Building a superpotential for the logarithmic potential for bottom–charm mesons, one function at a time

In the continuum in three dimensions, H = −0.4∇² + V(r), in GeV and GeV⁻¹, for a reduced mass of 1.25, with V(r) = 0.75 ln r. Bound the lowest level E with ℓ = 0 and with ℓ = 1 by factorizing H. Errors are relative to the kinetic energy.

Bounds are rounded outwards (lower ones down, upper ones up). Errors come from the printed numbers, unless stated otherwise.

For ℓ = 0 and any φ(r), let A = d/dr − 1/r + φ. On reduced radial functions H = 0.4A†A + L, where L = V + 0.4(φ′ + 2φ/r − φ²), so E ≥ inf L (Barta), as A†A ≥ 0. If the solution of Au = 0 has a finite norm and energy, it gives the upper bound ⟨L⟩. Maximizing inf L is a convex problem. Of 27 candidate terms, each step adds the one that does best and can be rounded and proved in interval arithmetic, with near ties going to the shorter formula. A few of the others, picked by rank, are compared with it, using unrounded and uncertified optima. The tables give each step's bounds, L at a few radii, and the time to round and prove the lower bound. Errors are measured from the middle of the node count's interval.

1. Alone, a constant leaves an error of 40%. Using 1/(5 + r) instead would make it 1.4 times as large, and using e^(−0.2r) instead would make it 1.5 times as large. With φ = 1, L = 0.8/r − 0.4 + 0.75 ln r ≥ 0.398, tightest at r ≈ 1.1. Here u = r exp(−r).
2. Adding 1/(2 + r) removes 95% of the error. That gain would be 95% as large with r/√(4 + r²), 85% with r e^(−0.04r²) and under 1% with 1/r. With φ = 1.98 − 3.364/(2 + r), L = 1.584/r − 1.56816 + 0.75 ln r − 2.6912/(r(2 + r)) + 5.328576/(2 + r) − 3.1809984/(2 + r)² ≥ 0.5402, tightest at r ≈ 0.76 and 2.3. Here u = r (2 + r)^(3.364) exp(−1.98r).
3. Adding r/√(0.25 + r²) removes 74% of the error. That gain would be 77% as large with 1/(0.5 + r), 61% with e^(−0.5r) and under 1% with 1/r. With φ = 1.78 − 3.25/(2 + r) + 0.164r/√(0.25 + r²), L = 1.424/r − 1.26736 + 0.75 ln r + 0.1968/√(0.25 + r²) − 0.233536r/√(0.25 + r²) − 2.6/(r(2 + r)) + 4.628/(2 + r) − 0.0107584r²/(0.25 + r²) + 0.4264r/((2 + r)√(0.25 + r²)) − 2.925/(2 + r)² − 0.0656r²/(0.25 + r²)^(3/2) ≥ 0.5456, tightest at r ≈ 1.7.
4. Adding r/√(4 + r²) removes 55% of the error. That gain would be 99% as large with r e^(−0.5r). With φ = 2.15 − 4/(2 + r) + 0.14r/√(0.25 + r²) − 0.2192r/√(4 + r²), φ′ = 4/(2 + r)² + 0.28/(1 + 4r²)^(3/2) − 0.8768/(4 + r²)^(3/2) and L ≥ 0.54665, tightest at r ≈ 0.37, 0.99 and 2.4.

A validated node count gives 0.54752095 < E < 0.54752096, with a kinetic energy near 0.375.
step | lower | error | upper | error | L(0.2) | L(0.73) | L(1.3) | L(2.2) | L(4) | time
1 | 0.398 | 40% | 0.573 | 6.8% | 2.393 | 0.460 | 0.412 | 0.555 | 0.840 | 5 ms
2 | 0.5402 | 2.0% | 0.54776 | 0.064% | 0.7932 | 0.5403 | 0.5424 | 0.5403 | 0.5552 | 30 ms
3 | 0.5456 | 0.51% | 0.547540 | 0.0051% | 0.5682 | 0.5463 | 0.5461 | 0.5466 | 0.5711 | 70 ms
4 | 0.54665 | 0.23% | 0.5475272 | 0.0017% | 0.5655 | 0.54686 | 0.54679 | 0.54670 | 0.55209 | 0.1 s

Refitting without one term multiplies the final unrounded error by 8.7 (a constant), 8.1 (1/(2 + r)), 8.2 (r/√(0.25 + r²)) and 2.2 (r/√(4 + r²)). At step 4 the dual optimum (uncertified), the lowest-energy distribution that these terms can't rule out, puts probabilities 0.0950, 0.5913 and 0.3137 at r ≈ 0.3403, 1.105 and 2.374. Its ⟨r⟩ ≈ 1.43 and ⟨V⟩ ≈ 0.171 compare with the true 1.44 and 0.173.

For ℓ = 1, L = V + 0.4(φ′ + 4φ/r − φ²).

1. Alone, a constant leaves an error of 21%. Using 1/(10 + r) instead would make it 1.4 times as large, and using e^(−0.1r) instead would make it 1.5 times as large. With φ = 1, L = 1.6/r − 0.4 + 0.75 ln r ≥ 0.918, tightest at r ≈ 2.1. Here u = r² exp(−r).
2. Adding 1/(2 + r) removes 94% of the error. That gain would be 99% as large with e^(−0.5r). With φ = 1.66 − 3.06/(2 + r), L = 2.656/r − 1.10224 + 0.75 ln r − 4.896/(r(2 + r)) + 4.06368/(2 + r) − 2.52144/(2 + r)² ≥ 0.9906, tightest at r ≈ 2.5. Here u = r² (2 + r)^(3.06) exp(−1.66r).
3. Adding r/√(4 + r²) removes 89% of the error. That gain would be 96% as large with e^(−0.1r). With φ = 2.23 − 4.257/(2 + r) − 0.3818r/√(4 + r²), L = 3.568/r − 1.98916 + 0.75 ln r − 0.7636/√(4 + r²) + 0.6811312r/√(4 + r²) − 6.8112/(r(2 + r)) + 7.594488/(2 + r) − 0.058308496r²/(4 + r²) − 1.30025808r/((2 + r)√(4 + r²)) − 5.5460196/(2 + r)² + 0.15272r²/(4 + r²)^(3/2) ≥ 0.99462, tightest at r ≈ 1.4 and 3.1.

A validated node count gives 0.99512775 < E < 0.99512776, with a kinetic energy near 0.375.
step | lower | error | upper | error | L(0.7) | L(1.5) | L(2.4) | L(3.4) | L(5) | time
1 | 0.918 | 21% | 1.010 | 4.0% | 1.618 | 0.971 | 0.923 | 0.988 | 1.127 | 4 ms
2 | 0.9906 | 1.2% | 0.99526 | 0.035% | 0.9933 | 0.9952 | 0.9907 | 0.9962 | 1.0252 | 30 ms
3 | 0.99462 | 0.14% | 0.9951324 | 0.0012% | 0.99573 | 0.99469 | 0.99492 | 0.99471 | 1.00099 | 70 ms

At step 3 the dual optimum (uncertified), the lowest-energy distribution that these terms can't rule out, puts probabilities 0.383 and 0.617 at r ≈ 1.36 and 3.15. Its ⟨r⟩ ≈ 2.46 and ⟨V⟩ ≈ 0.619 compare with the true 2.47 and 0.620.

These factorizations alone put the excitation energy between 0.4470 and 0.4485.